Relaxation rate of a kinetically constrained spin chain

In equilibrium the sites of an infinite chain independently hold 0 or 1, with probabilities 1/2 and 1/2. Site i is redrawn at rate 1 in the surroundings 0·00, 0·01, 0·11, 1·00, 1·11 and at rate 2 in the surroundings 0·10, 1·01 (the dot is site i), and is frozen otherwise. Bound the generator's gap Δ.

All bounds are rounded outwards (lower ones down, upper ones up). The percentage width comes from the printed bounds, as does the percentage after “at least”, which is rounded down.

Minus the generator is H = Σhᵢ, where hᵢ = g(1 − average over site i), and the rate g depends on the context, which is written with a dot for that site. A site with 11 on its right is always mobile, so that string can spread to free any site, and only constants are invariant.

On 2 free sites (in parentheses) between fixed ones, the slowest blocks of H are
0(00,01,10,11)00 (and 1 more with this spectrum): [[2,−1,−1,0], [−1,3,0,−2], [−1,0,2,−1], [0,−2,−1,3]]/2, characteristic polynomial x(x − 1)(2x² − 8x + 7), eigenvalues 0, 1, (4 − √2)/2, (4 + √2)/2
0(00,01,10,11)10: [[3,−2,−1,0], [−2,3,0,−1], [−1,0,1,0], [0,−1,0,1]]/2, characteristic polynomial x(x − 1)(x² − 3x + 1), eigenvalues 0, (3 − √5)/2, 1, (3 + √5)/2
1(00,01,10,11)00: [[2,−1,−1,0], [−1,1,0,0], [−1,0,2,−1], [0,0,−1,1]]/2, characteristic polynomial x(x − 1)(2x² − 4x + 1), eigenvalues 0, (2 − √2)/2, 1, (2 + √2)/2
1(00,01,10,11)01: [[2,−1,−1,0], [−1,1,0,0], [−1,0,3,−2], [0,0,−2,2]]/2, characteristic polynomial x(4x³ − 16x² + 17x − 4), eigenvalues 0, 0.329, 1.26, 2.41
1(00,01,10,11)10: [[4,−2,−2,0], [−2,3,0,−1], [−2,0,2,0], [0,−1,0,1]]/2, characteristic polynomial x(2x³ − 10x² + 13x − 4), eigenvalues 0, 0.449, 1.43, 3.12

On 3 free sites, the slowest blocks of H are
0(000,001,010,011,100,101,110,111)10: [[4,−2,−1,0,−1,0,0,0], [−2,4,0,−1,0,−1,0,0], [−1,0,3,0,0,0,−2,0], [0,−1,0,2,0,0,0,−1], [−1,0,0,0,5,−2,−2,0], [0,−1,0,0,−2,4,0,−1], [0,0,−2,0,−2,0,4,0], [0,0,0,−1,0,−1,0,2]]/2, characteristic polynomial x(16x⁷ − 224x⁶ + 1268x⁵ − 3744x⁴ + 6188x³ − 5676x² + 2637x − 464), eigenvalues 0, 0.422, 1.08, 1.21, 1.71, …
1(000,001,010,011,100,101,110,111)10: [[4,−2,−1,0,−1,0,0,0], [−2,5,0,−1,0,−2,0,0], [−1,0,1,0,0,0,0,0], [0,−1,0,2,0,0,0,−1], [−1,0,0,0,5,−2,−2,0], [0,−2,0,0,−2,5,0,−1], [0,0,0,0,−2,0,2,0], [0,0,0,−1,0,−1,0,2]]/2, characteristic polynomial x(16x⁷ − 208x⁶ + 1060x⁵ − 2724x⁴ + 3774x³ − 2786x² + 1001x − 136), eigenvalues 0, 0.373, 0.476, 1.18, 1.37, …

A short certificate, checked exactly, is M = 0.42{h₁,h₂} + 0.58{h₂,h₃} + {h₁,h₃} + ΣᵢΣ_P aᵢ(P) g(P) Pᵢ ≥ 0, where h = Σg(P) P, with one projector P for each context:
context | g | a₁, a₂, a₃ | g − Σa
0·00 | 1 | −0.2, 0.9, 0 | 0.3
0·01 | 1 | 0.2, 0.4, 0.1 | 0.3
0·10 | 2 | 0.05, 0.35, 1.3 | 0.3
0·11 | 1 | 0.27, 0.4, 0.03 | 0.3
1·00 | 1 | 0.45, 0.24, 0.01 | 0.3
1·01 | 2 | 0.4, 0.6, 0.7 | 0.3
1·11 | 1 | 0.6, 0.1, 0 | 0.3
The anticommutators have total weight 1 at each distance up to 2, as in H², and farther terms commute and have products ≥ 0. So the translates of M add up to at most H² − 0.3H, and Δ ≥ 0.3.

Upper bounds. A test function Σₓe^(ikx)uₓ gives Δ ≤ f/S, its Dirichlet form over its variance, per site. Below, [w] is 1 where the string w occurs and 0 elsewhere. For u = [11] at k = 0, f sums probability × rate × |change|² over one direction of each move that contributes: 0(1→0)10 1/16 × 1 × 1; 0(1→0)11 1/16 × 1/2 × 1; 1(1→0)00 1/16 × 1/2 × 1; 1(1→0)01 1/16 × 1 × 1; 1(1→0)11 1/16 × 1/2 × 4. S is the Fourier sum of the covariances at all distances. The best few distinct bounds from each length of string, with k the best multiple of π/2 or π/3 for each u:
u | mean | covariance at distance 0, 1, … | k | S | f | Δ ≤
[0] | 1/2 | 1/4 | 0 | 1/4 | 9/32 | 9/8
[00] | 1/4 | 3/16, 1/16 | 0 | 5/16 | 7/16 | 7/5
[11] | 1/4 | 3/16, 1/16 | 0 | 5/16 | 5/16 | 1
[010] | 1/8 | 7/64, −1/64, 1/64 | π | 11/64 | 3/16 | 12/11
[111] | 1/8 | 7/64, 3/64, 1/64 | 0 | 15/64 | 9/32 | 6/5
[1110] | 1/16 | 15/256, −1/256, −1/256, −1/256 | π/3 | 17/256 | 3/32 | 24/17
[01010] | 1/32 | 31/1024, −1/1024, 7/1024, −1/1024, … | π | 51/1024 | 9/128 | 24/17
[101010] | 1/64 | 63/4096, −1/4096, 15/4096, −1/4096, … | π | 105/4096 | 23/512 | 184/105
Optimizing u on 2, 3, 7, 9 sites (2, 4, 64, 256 parameters, 0.7 s) gives Δ ≤ 1, 0.907, 0.79473, 0.79455 at k = 0.

Lower bounds. Let εₘ be the least nonzero level of m consecutive terms with the worst fixed boundary. Terms more than 2 apart commute, so their products are ≥ 0, and ‖h‖ ≤ 2. Squaring the block and adding its translates, as Knabe did, then gives Δ ≥ (mεₘ − 2² × 2)/(m − 2), which no length below makes positive. More flexibly, a semidefinite program makes Σᵢⱼhᵢhⱼ/(m − |i − j|) − γΣhᵢ/m + Y⊗1 − 1⊗Y ≥ 0 on the block, where Y acts on the excited states of m − 1 terms, within each class of strings that they connect. Over all translates Y cancels and only distant products are missing, so H² ≥ γH and Δ ≥ γ.
m | largest matrix | εₘ ≥ | that boundary | unknowns in Y | γ | seconds
3 | 8 | 0.3732 | 1…10 | 48 | 0.529 | 0.06
4 | 16 | 0.4178 | 1…10 | 224 | 0.777 | 0.09
5 | 32 | 0.4179 | 1…10 | 960 | 0.7880 | 0.4
6 | 64 | 0.4181 | 1…10 | 3968 | 0.79409 | 15
7 | 128 | 0.4181 | 1…10 | – | not run | 0.1
8 | 256 | 0.4181 | 1…10 | – | not run | 0.4

What mattered at m = 5. Each version of that inequality is limited by a worst block state (uncertified), whose products at distance 0, 1, … add up to about the best γ, in units of its energy. With Y = 0 it has ≈0, <1, 1, 64, 35% of its energy on successive terms, whereas Y forces equal shares.
version | % of its energy in the leading contexts | products by distance | γ
Y = 0 | 0·10: 35, 1·11: 20, 0·11: 19, 0·01: 14, the rest: 12 | 1.466, −1.304, 0.003, 0.0001, ≈0 | 0.165
no products beyond distance 2 | 1·11: 26, 1·00: 23, 0·11: 17, 0·10: 12, the rest: 22 | 1.200, −0.528, −0.052 | 0.619
full | 1·11: 33, 1·00: 21, 0·11: 15, 0·10: 13, the rest: 18 | 1.201, −0.474, −0.058, 0.116, 0.004 | 0.7880

So 0.79409 ≤ Δ ≤ 0.79455, a width of 0.058% of the upper bound. The level ε₈ ≤ 0.4182, with ≈0, ≈0, ≈0, ≈0, 1, 1, 68, 30% of its energy on successive terms, lies at least 47% below Δ: the ends put it inside the bulk gap.